Free energy of the spin-½ transverse-field Ising ferromagnet on the star (3.12.12) lattice with two types of bond at T = 2

The infinite star (3.12.12) lattice has sites A to F in each cell (x,y). With a bare letter meaning cell 0, the bonds of type 1 are the translates of A–B, A–C, A–F(0,−1), B–C, B–E(−1,0) and C–D; those of type 2 are the translates of D–E, D–F and E–F. Each site has Pauli matrices X, Y, Z, and H is the sum of −XᵢXⱼ over bonds of type 1, −(1/2) XᵢXⱼ over bonds of type 2 and −(1/2) Zᵢ over sites. Bound f = −T ln tr e^(−H/T) per site.

Bounds are rounded outwards (lower ones down, upper ones up). Gaps and their scale Δ come from the printed numbers, and Δ is rounded up.

Cover the lattice with copies of a tile of N sites. The product of their Gibbs states gives Nf ≤ −T ln tr e^(−H_tile/T) + ⟨cut bonds⟩ (Gibbs–Bogoliubov).

The tile 1 = F(0,−1), 2 = E(−1,0), 3 = A, 4 = B, 5 = C, 6 = D has the trace e^(3.25) + e^(3.24) + e^(2.19) + 2e^(2.18) + 2e^(2.15) + … ≈ 168.94, and the cut bonds average zero, so f ≤ −1.7098.

Now order the sites by y, then x, then letter. Give each a shield, a few earlier sites, and let h be its bonds to earlier sites plus its field. By strong subadditivity, f is at least the mean over sites of ⟨h⟩ − T[S(site and shield) − S(shield)]. Each term alone is at least −T ln λmax(R), where R is e^(−h/T) traced over the site.
A has the earlier neighbour F(0,−1), and R = 2.321. Its shield then grows by E(−1,0), F(1,−1), F(−1,0).
B has the earlier neighbours A, E(−1,0), and R has eigenvalues 2.063 (×2), 3.160 (×2). Its shield then grows by F(1,−1), F(−1,0).
C has the earlier neighbours B, A, and R has eigenvalues 2.063 (×2), 3.160 (×2). Its shield then grows by F(1,−1), F(−1,0).
D has the earlier neighbour C, and R = 2.321. Its shield then grows by F(1,−1), F(−1,0), F(2,−1).
E has the earlier neighbour D, and R = 2.126. Its shield then grows by F(1,−1), F(2,−1), F(−1,0).
F has the earlier neighbours E, D, and R has eigenvalues 2.063 (×2), 2.321 (×2). Its shield then grows by F(−1,0), F(2,−1).
So −(1/3) ln(2.321 × 3.160 × 3.160 × 2.321 × 2.126 × 2.321) gives f ≥ −1.87. The Markov entropy decomposition instead minimizes that mean over density matrices that agree wherever their images under H's symmetries overlap, with shields grown to k sites. Its gap to the best tiling's f ≤ −1.7098 is given relative to Δ = 0.359, the most that the best lower bound lets f lie below −T ln 2.
k | unknown averages | f ≥ | gap/Δ | time
1 | 27 | −1.7941 | 23% | 0.2 s
2 | 57 | −1.7493 | 11% | 0.2 s
3 | 312 | −1.7451 | 9.8% | 0.5 s
4 | 1253 | −1.7447 | 9.7% | 4 s

These are some uncertified averages in the density matrices that attain those bounds, with a dash where none of them holds the sites.
average | k = 1 | k = 2 | k = 4
⟨XX⟩ on A, B | 0.615 | 0.606 | 0.597
⟨XX⟩ on A, F(0,−1) | 0.601 | 0.472 | 0.449
⟨XX⟩ on D, E | 0.290 | 0.313 | 0.291
⟨Z⟩ on A | 0.176 | 0.183 | 0.187
⟨Z⟩ on D | 0.210 | 0.215 | 0.217
⟨XX⟩ on A, E(−1,0) | 0.954 | 0.316 | 0.273
⟨XX⟩ on F(0,−1), E(−1,0) | – | 0.234 | 0.126
⟨XX⟩ on D, F(1,−1) | – | 0.459 | 0.046
⟨XX⟩ on C, F(1,−1) | – | 0.948 | 0.036

For comparison, the high-temperature series −T ln 2 − (11/16)T⁻¹ − (3/16)T⁻² + (71/384)T⁻³ is no bound. It is set beside the bounds on f here.
T | k = 2 ≥ | tiles ≤ | series
8 | −5.634 | −5.625 | −5.634
4 | −2.953 | −2.935 | −2.953
2 | −1.750 | −1.709 | −1.754
1 | −1.358 | −1.259 | −1.383
1/2 | −1.305 | −1.142 | −0.992